Classical Heisenberg spins on the square-octagon lattice, with J₁, J₂, J₃, J₅ and J₆

The infinite square-octagon lattice consists of the integer points (x, y) with exactly one coordinate divisible by 3, with metric R² = x² + y². Each site has a classical unit vector S in three dimensions, and H = Σ J Sᵢ·Sⱼ, counting each pair once, with couplings labelled by symmetry class.

class | R² | example | pairs per site
1 | 1 | (1,0) to (2,0) | 1/2
2 | 2 | (1,0) to (0,1) | 1
3 | 4 | (−1,0) to (1,0) | 1/2
5 | 8 | (2,0) to (0,2) | 1
6 | 9 | (−2,0) to (1,0) | 1

Bound the ground-state energy per site, E₀, for (J₁, J₂, J₃, J₅, J₆) = (12, −5, 13, −4, −2), (−8, 8, 1, −5, 4), (10, 2, 6, 5, 7) and (−20, 13, 7, 7, 7).

Decimal bounds are rounded outwards (lower ones down, upper ones up). The field that saturates the spins is rounded up, and gaps come from the printed bounds.

The Luttinger–Tisza method relaxes |S| = 1 on every site to ⟨|S|²⟩ = 1 on average. The energy is then a quadratic form in Fourier modes, so E₀ ≥ min λ(k), where λ is the lowest eigenvalue of Λ = ½ Σ J e^(ik·r), summed over the separations r from one sublattice to another. Here k·r = ux + vy, and the sublattices are those of (0,1), (1,0), (0,2) and (2,0). The nonzero upper entries are
Λ₁₁ = Λ₃₃ = J₆ cos 3v
Λ₁₂ = (1/2)J₂ e^(i(u−v)) + (1/2)J₅ e^(i(−2u+2v))
Λ₁₃ = (1/2)J₁ e^(iv) + (1/2)J₃ e^(−2iv)
Λ₁₄ = Λ₂₃ = (1/2)J₂ e^(i(−u−v)) + (1/2)J₅ e^(i(2u+2v))
Λ₂₂ = Λ₄₄ = J₆ cos 3u
Λ₂₄ = (1/2)J₁ e^(iu) + (1/2)J₃ e^(−2iu)
Λ₃₄ = (1/2)J₂ e^(i(−u+v)) + (1/2)J₅ e^(i(2u−2v))

Symmetric points of the zone, with some exact eigenvalues, are:
k₁ = (0°, 0°): (J₁ − 2J₂ + J₃ − 2J₅ + 2J₆)/2, (2J₆ − J₁ − J₃)/2 (×2), (J₁ + 2J₂ + J₃ + 2J₅ + 2J₆)/2
k₂ = (60°, 0°): (J₁ − J₃ − 2J₆)/2, (2J₆ − J₁ − J₃)/2, and two more
k₃ = (60°, 60°): (J₃ − J₁ − 2J₂ − 2J₅ − 2J₆)/2, (J₁ − J₃ − 2J₆)/2 (×2), (2J₂ + J₃ + 2J₅ − J₁ − 2J₆)/2

For (12, −5, 13, −4, −2), in terms of each class's mean C = ⟨Sᵢ·Sⱼ⟩, the energy per site is E = 6C₁ − 5C₂ + (13/2)C₃ − 4C₅ − 2C₆ ≥ −47/2. A squared sum of the spins a, b, c, … of a cluster is never negative, and averaging it over the cluster's symmetry images constrains these means. Brackets give the classes of its pairs. Elaborate squares can do better than simple ones, but are listed only where they match the best bound from λ.
On the 4-site cluster a (−1,0), b (1,0), c (2,0), d (0,2) [bc in class 1; ab in 3; ad, bd in a further class 4, with R² = 5; cd in 5; ac in 6], L₁ = ⟨|b + 2c − a − d|²⟩ = 7 + 4C₁ − 2C₃ − 4C₅ − 4C₆ ≥ 0.
On the square a (0,−1), b (−1,0), c (1,0), d (0,1) [ab, ac, bd, cd in 2; ad, bc in 3], ⟨|b + c − a − d|²⟩ = 4 − 8C₂ + 4C₃, so L₂ = 1 − 2C₂ + C₃ ≥ 0.
On (−1,0), (1,0), (2,0) [bc in 1; ab in 3; ac in 6], ⟨|a + 2b + c|²⟩ = 6 + 4C₁ + 4C₃ + 2C₆, so L₃ = 3 + 2C₁ + 2C₃ + C₆ ≥ 0.
On a (−2,0), b (1,0), c (0,1), d (0,2) [cd in 1; bc in 2; ac, bd in 4; ad in 5; ab in 6], ⟨|b + c + d − a|²⟩ = 4 + 2C₁ + 2C₂ − 2C₅ − 2C₆, so L₄ = 2 + C₁ + C₂ − C₅ − C₆ ≥ 0. So E + 61/4 = (1/12)L₁ + 4L₂ + (4/3)L₃ + 3L₄ + (2/3)(1 − C₅) ≥ 0.
In floating point, λ = −29/2, −29/2, −13/2 at the symmetric points. The least found is −14.5270, at k = (9°, 9°). A grid of N steps along each reciprocal period misses at most B(2π/N)²/8, where B sums bounds on Λ's second derivatives in those phases. With B = 142/9, the grids N = 8, 64, 8192 (refined only where needed, in interval arithmetic) have the least λ = −29/2, −14.5268, −14.52699, and so prove E₀ ≥ −15.8, −14.546, −14.5270, in 0.3 s.
Coplanar spins at azimuth k·r + φ on the site at r (one φ for each sublattice), with k = (9°, 9°), φ = (0°, 0°, −169.7°, −169.7°), all at polar angle 90° (as whenever none is given), have C = (−0.94380, 0.00451, −0.99098, 0.15456, 0.89101) and E ≤ −14.5269. So −14.5270 ≤ E₀ ≤ −14.5269. Relative to the size of the upper bound, the gaps were 62% (bonds), 5.0% (squares) and 0.00069% (Luttinger–Tisza, all from the grid and rounding). The lower bound used only ⟨|S|²⟩ = 1, so it holds for every mode. The uniform mode has eigenvalue 3/2, so at magnetization M, E ≥ −14.5270 + 16.027M², and a field h ≥ 32.06, which adds −hM, saturates the spins.

For (−8, 8, 1, −5, 4), E = −4C₁ + 8C₂ + (1/2)C₃ − 5C₅ + 4C₆ ≥ −43/2.
On (−1,0), (1,0), (0,1) [ac, bc in 2; ab in 3], ⟨|a + b + 2c|²⟩ = 6 + 8C₂ + 2C₃, so L₅ = 3 + 4C₂ + C₃ ≥ 0.
On the sites of L₄, ⟨|a + b + c − d|²⟩ = 4 − 2C₁ + 2C₂ − 2C₅ + 2C₆, so L₆ = 2 − C₁ + C₂ − C₅ + C₆ ≥ 0. So E + 25/2 = (1/2)L₅ + 4L₆ + 2(1 + C₂) + (1 − C₅) ≥ 0.
Here λ = −5/2, −25/2, −17/2 at the symmetric points. The least found is −25/2, at k₂.
Collinear spins with k = (0°, −60°), φ = (0°, 120°, −120°, 120°) have C = (0, −1, 1, 1, 0) and E = −25/2. So E₀ = −25/2. The gaps were 72% (bonds) and 0 (squares).

For (10, 2, 6, 5, 7), E = 5C₁ + 2C₂ + 3C₃ + 5C₅ + 7C₆ ≥ −22.
On the sites of L₃, ⟨|a + b + 2c|²⟩ = 6 + 4C₁ + 2C₃ + 4C₆, so L₇ = 3 + 2C₁ + C₃ + 2C₆ ≥ 0. So E + 16 = (1/2)L₅ + (5/2)L₇ + 5(1 + C₅) + 2(1 + C₆) ≥ 0.
Here λ = −1, −9.3693, −16 at the symmetric points. The least found is −16, at k₃.
Collinear spins with k = (60°, 60°), φ = (0°, 180°, 120°, −60°) have C = (−1, −1, 1, −1, −1) and E = −16. So E₀ = −16. The gaps were 38% (bonds) and 0 (squares).

For (−20, 13, 7, 7, 7), E = −10C₁ + 13C₂ + (7/2)C₃ + 7C₅ + 7C₆ ≥ −81/2.
On the sites of L₂, ⟨|a + b + c + d|²⟩ = 4 + 8C₂ + 4C₃, so L₈ = 1 + 2C₂ + C₃ ≥ 0.
On a (0,−1), b (−1,0), c (1,0), d (2,0), e (0,1), f (0,2) [cd, ef in 1; ab, ac, be, ce in 2; ae, bc in 3; ad, bf, cf, de in 4; df in 5; af, bd in 6], ⟨|a + b − c + 2d − e + 2f|²⟩ = 12 − 8C₁ − 4C₃ + 8C₅ + 8C₆, so L₉ = 3 − 2C₁ − C₃ + 2C₅ + 2C₆ ≥ 0. So E + 41/2 = (13/2)L₈ + (7/2)L₉ + 3(1 − C₁) + (1/2)(1 + C₃) ≥ 0.
Here λ = −39/2, −41/2, −41/2 at the symmetric points. The least found is −41/2, at k₂ and k₃.
Collinear spins with k = (60°, 60°), φ = (0°, 180°, −60°, 120°) have C = (1, 0, −1, 0, −1) and E = −41/2. So E₀ = −41/2. The gaps were 98% (bonds) and 0 (squares).